A screened interlayer exciton

For layers 0.25 apart with screening length r₀ = 10, the attraction is modelled as v = ∫₀^∞ e^(−t) dt/√(r² + 0.0625 + 100t²). In excitonic units the relative motion in the continuum plane has H = −½∇² + V, with V = −v. Enclose E, the third level with angular momentum m = 0.

Bounds are rounded outwards (lower ones down, upper ones up), and coefficients so as to lower each tangent and raise the parabola. Gaps and percentages come from the printed numbers.

Near 0, v ≈ 0.3829, and far out v ≈ 1/r − (3201/32)/r³. Since V ≥ −1/r, the Coulomb level with two nodes, n = 5/2, gives E ≥ −1²/(2·2.5²) = −2/25. V is convex in 1/r, so it lies above its tangent at r = 11, −0.01893 − 0.5666/r. Hence E ≥ −0.01893 − 0.5666²/(2·2.5²) ≥ −0.04462. V is concave in r², so it lies below the parabola −0.04487 + 0.0000154r² that touches at r = 30. Its frequency is ω = √0.0000308, so E ≤ −0.04487 + 5ω ≤ −0.01712.

Some values, each from the unrounded v:
r | r·v | V | tangent | parabola
0.7 | 0.195 | −0.278 | −0.828 | −0.0449
2 | 0.378 | −0.189 | −0.302 | −0.0448
6 | 0.636 | −0.106 | −0.113 | −0.0443
10 | 0.754 | −0.0754 | −0.0756 | −0.0433
20 | 0.881 | −0.0441 | −0.0473 | −0.0387
30 | 0.930 | −0.0310 | −0.0378 | −0.0310
60 | 0.977 | −0.0163 | −0.0284 | 0.0106
100 | 0.991 | −0.00991 | −0.0246 | 0.109

Temple's E ≥ ⟨H⟩ − variance/(ρ − ⟨H⟩) needs a floor ρ under all but three levels of m = 0. The tangent at r = 17, with n = 7/2, gives −0.00963 − 0.6924²/(2·3.5²) ≥ −0.0292. Counting nodes in a staircase below V gives ρ = −0.0205.

Lehmann's and Ritz's bounds from (1 + αr)exp(−αr), with a geometric sequence of α chosen afresh in each row. The moments (uncertified) are Ritz's, and the variance is that of the mixture with the highest Temple bound. Gaps are relative to the binding at the best upper bound.
functions | first α | ratio | ⟨r⟩ | ⟨v⟩ | variance | lower | upper | gap/binding | seconds, given the α
3 | 0.17 | 1.2 | 24.5 | 0.0453 | 5.5e-6 | −0.03134 | −0.03079 | 0.018 | 0.05
4 | 0.2 | 1.2 | 22.0 | 0.0499 | 2.7e-6 | −0.03135 | −0.03110 | 0.0080 | 0.03
5 | 0.2 | 1.2 | 22.2 | 0.0496 | 7.7e-7 | −0.031160 | −0.031111 | 0.0016 | 0.03
7 | 0.2 | 1.2 | 22.1 | 0.0498 | 2.2e-7 | −0.0311230 | −0.0311158 | 2.3e-4 | 0.04
10 | 0.2 | 1.2 | 22.0 | 0.0498 | 3.6e-8 | −0.0311183 | −0.0311166 | 5.5e-5 | 0.06
14 | 0.2 | 1.2 | 22.0 | 0.0498 | 1.1e-8 | −0.03111705 | −0.03111672 | 1.1e-5 | 0.07
19 | 0.05 | 1.3 | 22.0 | 0.0498 | 8.2e-11 | −0.0311167510 | −0.0311167446 | 2.1e-7 | 0.09

So −0.0311167510 ≤ E ≤ −0.0311167446. Half of the variance comes from r < 16 with three functions, and from r < 37 with 19. Relative to the binding energy, the earlier lower bounds fall short of the best upper one by 157% (Coulomb) and 43% (tangent).

Varying r₀:
r₀ | tangent | parabola | lower | upper
3.5 | −0.0637 | −0.01934 | −0.044027 | −0.044025
7 | −0.0514 | −0.01814 | −0.035539 | −0.035535
10 | −0.04462 | −0.01712 | −0.031117 | −0.031116
14 | −0.0384 | −0.01589 | −0.027073 | −0.027071
28 | −0.02686 | −0.01282 | −0.019503 | −0.019501